The order of the levels of a harmonic trap with a soft Coulomb centre

In the continuum in three dimensions, H = −½∇² + V(r) (ħ = 1, unit mass), with V(r) = r²/2 − 4/√(1 + r²). A level's label starts with its number of radial nodes plus one. In what order do the lowest levels come, and how short a proof does each step have?

Bounds are rounded outwards (lower ones down, upper ones up), and each staircase's heights away from the curve that it bounds, sometimes with an extra margin. Gaps between levels come from the printed numbers.

At a fixed energy ε, the reduced radial function obeys w″ = Qw, with Q = ℓ(ℓ + 1)/r² + 2(V − ε). By Sturm's theorem its zeros count the sector's levels below ε, and raising Q can only remove zeros. So a staircase above Q can prove that one level is below ε, and a staircase below Q that the next is above. The table lists consecutive levels from a validated integration, with the running number of states, not counting spin. It then gives the uncertified kinetic energy, the gap to the next level, between the middles of their intervals and relative to the lower one's kinetic energy, a separating ε, and the fewest steps found for the two staircases, with at most 60 each and round radii.

level | E between | states | ⟨T⟩ | gap | ε | steps
1s | −1.357 and −1.356 | 1 | 1.10 | 132% | −0.6 | 5 + 2
1p | 0.100 and 0.101 | 4 | 1.65 | 69% | 0.7 | 8 + 6
2s | 1.235 and 1.236 | 5 | 2.09 | 8.6% | 1.36 | 34 + 54
1d | 1.414 and 1.415 | 10 | 2.15 | 48% | 1.9 | 9 + 8
2p | 2.451 and 2.452 | 13 | 2.59 | 7.3% | 2.58 | 48 + 45
1f | 2.639 and 2.640 | 20 | 2.64 | 34% | 3.1 | 9 + 11
3s | 3.525 and 3.526 | 21 | 3.06 | 3.7% | – | none found
2d | 3.637 and 3.638 | 26 | 3.10 | 5.5% | – | none found
1g | 3.808 and 3.809 | 35 | 3.12 | – | – | –

Three of these pairs of staircases are written out below. On a step of height ±k², let a be k times its length. Then y = w′/w becomes k(y + k tanh a)/(k + y tanh a) for +k², and k(y − k tan a)/(k + y tan a) for −k². w starts at zero, and the last step adds a zero if it's entered with y < −k. A wall is an infinitely high step, which starts w at zero or ends the count. Each row gives the radius where a step ends, its height (proved in interval arithmetic), a, the new y and the zeros so far. The proof itself uses unrounded a and y.

For 1p < 0.7, Q = 2/r² − 1.4 + r² − 8/√(1 + r²), and a staircase above Q must give at least one zero:
r | height | a | y | zeros
0.255 | wall | – | ∞ | 0
0.47 | 21.68 | 1.001 | 6.110 | 0
0.68 | 0.64 | 0.1680 | 2.749 | 0
1.35 | −3.22 | 1.202 | −0.3821 | 0
1.7 | −1.87 | 0.4786 | −1.277 | 0
2.1 | 0.03 | 0.06928 | −2.580 | 0
3 | 5.3 | 2.072 | 4.077 | 1
∞ | wall | – | – | 1

For 2s > 0.7, Q = −1.4 + r² − 8/√(1 + r²), and a staircase below Q must give at most one zero:
r | height | a | y | zeros
1.2 | −9.41 | 3.681 | 5.123 | 1
1.55 | −5.09 | 0.7896 | 0.8656 | 1
1.8 | −3.34 | 0.4569 | −0.02660 | 1
2.1 | −2.05 | 0.4295 | −0.6883 | 1
2.5 | −0.43 | 0.2623 | −1.204 | 1
∞ | 1.87 | – | k ≈ 1.367 | 1

For 1d < 1.9, Q = 6/r² − 3.8 + r² − 8/√(1 + r²), and a staircase above Q must give at least one zero:
r | height | a | y | zeros
0.5 | wall | – | ∞ | 0
0.8 | 13.3 | 1.094 | 4.568 | 0
1.05 | −0.03 | 0.04330 | 2.128 | 0
1.75 | −2.74 | 1.159 | −0.4208 | 0
2 | −1.87 | 0.3419 | −1.019 | 0
2.3 | −0.56 | 0.2245 | −1.727 | 0
2.7 | 1.54 | 0.4964 | −3.205 | 0
3.7 | 8.25 | 2.872 | 3.229 | 1
∞ | wall | – | – | 1

For 2p > 1.9, Q = 2/r² − 3.8 + r² − 8/√(1 + r²), and a staircase below Q must give at most one zero:
r | height | a | y | zeros
0.32 | 8.21 | 0.9169 | 3.955 | 0
0.53 | −3.47 | 0.3912 | 1.699 | 0
1.7 | −6.49 | 2.981 | 2.369 | 1
2 | −4.28 | 0.6206 | 0.4895 | 1
2.3 | −2.88 | 0.5091 | −0.3943 | 1
2.6 | −1.33 | 0.3460 | −0.9239 | 1
3 | 0.38 | 0.2466 | −1.215 | 1
∞ | 2.89 | – | k ≈ 1.700 | 1

For 1f < 3.1, Q = 12/r² − 6.2 + r² − 8/√(1 + r²), and a staircase above Q must give at least one zero:
r | height | a | y | zeros
0.75 | wall | – | ∞ | 0
1.1 | 9.3 | 1.067 | 3.868 | 0
1.4 | −0.45 | 0.2012 | 1.714 | 0
2 | −2.76 | 0.9968 | −0.3293 | 0
2.25 | −2.01 | 0.3544 | −0.9343 | 0
2.55 | −0.77 | 0.2632 | −1.642 | 0
2.95 | 1.32 | 0.4596 | −2.975 | 0
3.9 | 7.82 | 2.657 | 3.853 | 1
∞ | wall | – | – | 1

For 3s > 3.1, Q = −6.2 + r² − 8/√(1 + r²), and a staircase below Q must give at most two zeros:
r | height | a | y | zeros
0.36 | −14.3 | 1.361 | 0.8038 | 0
1 | −13.6 | 2.360 | 5.693 | 1
1.3 | −10.9 | 0.9905 | 0.1812 | 1
2 | −9.4 | 2.146 | 5.401 | 2
2.25 | −5.8 | 0.6021 | 1.474 | 2
2.5 | −4.4 | 0.5244 | 0.1854 | 2
2.7 | −3 | 0.3464 | −0.4235 | 2
2.95 | −1.7 | 0.3260 | −0.9707 | 2
3.3 | −0.1 | 0.1107 | −1.527 | 2
4.1 | 2.3 | 1.213 | −1.636 | 2
∞ | 8.7 | – | k ≈ 2.950 | 2